Consistent marginals for the spin-(½, 1) Ising bond-alternating chain with a field along z

Each cell n ∈ ℤ has spins aₙ and bₙ of lengths ½ and 1 (ħ = 1), and

H = Σₙ [−aˣₙbˣₙ + 1.5 bˣₙaˣₙ₊₁ − aᶻₙ − bᶻₙ].

Bound the ground-state energy per cell, e, by requiring a cluster's density matrix to look translation invariant.

Gaps and percentages come from the printed, rounded numbers.

On the consecutive sites b₁, a₂, b₂, sharing each term equally among its copies gives

K = −aˣ₂bˣ₂ + (3/2) bˣ₁aˣ₂ − aᶻ₂ − (1/2) (bᶻ₁ + bᶻ₂),

whose translates add up to H. The sectors of K begin at −1.81527 for even parity of the number of steps down from all spins up and −1.670 for odd. So e ≥ −1.81527 (bounds are verified and rounded outwards). Averaged over translations, the true state has the same reduced density matrix (marginal) on b₁ and b₂, and minimizing ⟨K⟩ under that condition raises the bound to −1.80797. To see what matters, each row below requires one more operator to have the same mean on all its copies in the cluster. Each was picked for its gain and simplicity, from up to 13 tried at that step.

operator | copies' means in the previous optimal density matrix | e ≥ | part of the full gain so far
bᶻₙ | 0.77, 0.86 | −1.80865 | 91%
(bᶻₙ)² | 0.845, 0.856 | −1.80804 | 99%

The multipliers of these conditions add terms that cancel between translates. Rounded, they give the certificate

K′ = −aˣ₂bˣ₂ + 1.5 bˣ₁aˣ₂ − aᶻ₂ − 0.6 bᶻ₁ − 0.4 bᶻ₂ − 0.1 (bᶻ₁)² + 0.1 (bᶻ₂)².

The sectors of K′ begin at −1.808054 for even parity and −1.691 for odd. So e ≥ −1.80806. The last row's −1.80804 uses the multipliers before rounding, and the full −1.80797 uses all the conditions, in separate certificates.

On a₁…b₂, equal shares give −1.8788, and equal marginals on a₁b₁ and a₂b₂ give −1.7819.

operator | copies' means in the previous optimal density matrix | e ≥ | part of the full gain so far
bᶻₙ | 0.63, 0.93 | −1.8209 | 60%
aᶻₙ | 0.44, 0.26 | −1.7831 | 99%

Rounded, the multipliers of these conditions give

K″ = −0.5 aˣ₁bˣ₁ − 0.5 aˣ₂bˣ₂ + 1.5 bˣ₁aˣ₂ − 0.1 aᶻ₁ − 0.9 aᶻ₂ − 0.9 bᶻ₁ − 0.1 bᶻ₂.

The sectors of K″ begin at −1.7852 for even parity and −1.762 for odd. So e ≥ −1.7852. The last row's −1.7831 uses the multipliers before rounding, and the full −1.7819 uses all the conditions, in separate certificates.

Matrix-product states of bond dimension χ give e ≤ −1.751 (χ = 2) and −1.7518 (χ = 4 to 32). The best product state found has −1.7241, so the correlation energy is about 0.0277. The table's three lower bounds impose no condition, equal means for the terms of H, and equal marginals. The gap from the third to −1.7518 is given relative to the correlation energy.

best cluster tried of each length | states | no condition | terms of H | marginals | gap | time
b₁a₂b₂ | 18 | −1.81527 | −1.80865 | −1.80797 | 203% | 0.02 s
a₁…b₂ | 36 | −1.8788 | −1.783 | −1.7819 | 109% | 0.04 s
b₁…b₃ | 108 | −1.800 | −1.772 | −1.770 | 66% | 0.1 s
a₁…b₃ | 216 | −1.826 | −1.766 | −1.766 | 51% | 0.2 s
a₁…a₄ | 432 | −1.785 | −1.7616 | −1.7613 | 34% | 4 s

Hence −1.7613 ≤ e ≤ −1.7518. The lower bound comes from the marginals on a₁…a₄, by a separate certificate that is not printed. On a₁…a₄, operators outside H close 3% of the gap left at −1.7616.

uncertified mean | optimum on 3 spins | on 7 | trial state
aˣₙbˣₙ | 0.272 | 0.259 | 0.256
bˣₙaˣₙ₊₁ | −0.272 | −0.278 | −0.279
aᶻₙ | 0.316 | 0.317 | 0.313
bᶻₙ | 0.812 | 0.768 | 0.765
(bᶻₙ)² | 0.849 | 0.808 | 0.804

The optimum has entropy under 0.01 bits on b₁a₂b₂ but 0.62 on b₁, a drop that no translation-invariant state can have. On a₁…a₄ the drop is 0.66 bits.

With coefficient g on O = aᶻₙ + bᶻₙ, equal marginals within a₁…b₃ and freshly optimized trial states with χ ≤ 16 give:

g | e ≥ | e ≤ | product state | gap | ⟨O⟩ at the optimum | in the trial state
−0.25 | −1.281183 | −1.281182 | −1.281113 | 1.4% | 0.249 | 0.249
−0.5 | −1.37428 | −1.37415 | −1.37295 | 11% | 0.496 | 0.494
−1 | −1.766 | −1.7518 | −1.7241 | 51% | 1.088 | 1.078
−1.5 | −2.3997 | −2.3970 | −2.2771 | 2.3% | 1.376 | 1.385
−2 | −3.10682 | −3.10621 | −3.00000 | 0.57% | 1.440 | 1.442